Bottom of the lowest band, from local energies, in a one-dimensional lattice with a centre of inversion

A particle in the infinite continuum has H = −∇² + V, where

V = 2 C₁ − 0.3 C₂
C₁ = cos x
C₂ = cos 4x

Here x is the position times the lattice's wave number b, and energies are in units of ħ²b²/2m. Bound the least energy E₀, which is measured from V's mean.

Bounds are rounded outwards (lower ones down, upper ones up). Percentages come from the printed numbers.

Term by term, V ≥ v = −(2×1 + 0.3×1) = −2.3. To improve on E₀ ≥ −2.3, write H = (∇ + ∇S)†·(∇ + ∇S) + ε, with S real and periodic. Here ε = V + ∇²S − |∇S|² is the local energy of exp(−S). The first term is nonnegative and annihilates exp(−S), so min ε ≤ E₀ ≤ max ε (Barta).

Build S from C₁ and C₂. Each symmetrized wave C below has −∇²C = tC, so its coefficient in ∇Cᵢ·∇Cⱼ is that in CᵢCⱼ times (tᵢ + tⱼ − t)/2.

wave | t | size at most
C₁ | 1 | 1
C₂ | 16 | 1
C₃ = cos 2x | 4 | 1
C₄ = cos 3x | 9 | 1
C₅ = cos 5x | 25 | 1
C₆ = cos 8x | 64 | 1

C₁² = 1/2 + (1/2) C₃, so |∇C₁|² = 1/2 − (1/2) C₃
C₁C₂ = (1/2) C₄ + (1/2) C₅, so ∇C₁·∇C₂ = 2 C₄ − 2 C₅
C₂² = 1/2 + (1/2) C₆, so |∇C₂|² = 8 − 8 C₆

For S = s₁C₁ + s₂C₂, ε has mean −0.5 s₁² − 8 s₂², and its terms include C₁ times 2 − s₁ and C₂ times −0.3 − 16 s₂.

The coefficients 2 and −0.01875 would make ∇²S cancel V. Tuned for a term-by-term estimate, S = 0.42 C₁ − 0.019 C₂ gives
ε = −0.091088 + 1.58 C₁ + 0.004 C₂ + 0.0882 C₃ + 0.03192 C₄ − 0.03192 C₅ + 0.002888 C₆.
The waves add up to at most 1.739 in size, so E₀ ≥ −1.84.

Tuned for the true minimum, S = 0.98 C₁ − 0.013 C₂ gives
ε = −0.481552 + 1.02 C₁ − 0.092 C₂ + 0.4802 C₃ + 0.05096 C₄ − 0.05096 C₅ + 0.001352 C₆.
Subdivision proves −1.126 ≤ ε ≤ 1.0 everywhere.

Since min ε is concave in S, it can be maximized numerically, and then proved by subdivision. The listed waves join S in order of their terms' sizes in the last ε above. The shortfall is measured from the upper end of −1.07791998 ≤ E₀ ≤ −1.07791997, which Ritz's method and a Schur complement give in 56 fully symmetric functions (the ground state is positive, so it has that symmetry).

waves in S | rounded coefficients of C₁, C₂ | E₀ ≥ | relative shortfall | time
C₁ and C₂ | 0.98, −0.013 | −1.1247 | 4.3% | 17 ms
+ C₃, C₄ | 1.4, −0.01 | −1.0814 | 0.32% | 30 ms
+ C₅, C₆ | 1.4, −0.01 | −1.0797 | 0.17% | 38 ms
+ 6 more from the previous row's ε | 1.4, −0.0002 | −1.0779241 | 0.00038% | 0.1 s

Add one wave to C₁ and C₂ and optimize again. C₃ with a rounded coefficient of 0.024 gives E₀ ≥ −1.1184 (removing 13% of the shortfall), C₅ with −0.00060 gives −1.1228 (4.1%) and C₆ with 8.7×10⁻⁵ gives −1.1208 (8.3%). C₄ removes little or nothing.

Second-order perturbation theory gives −2²×(1/2)/1 − 0.3²×(1/2)/16 ≈ −2.003, which is provably too low, by about 86% of |E₀|.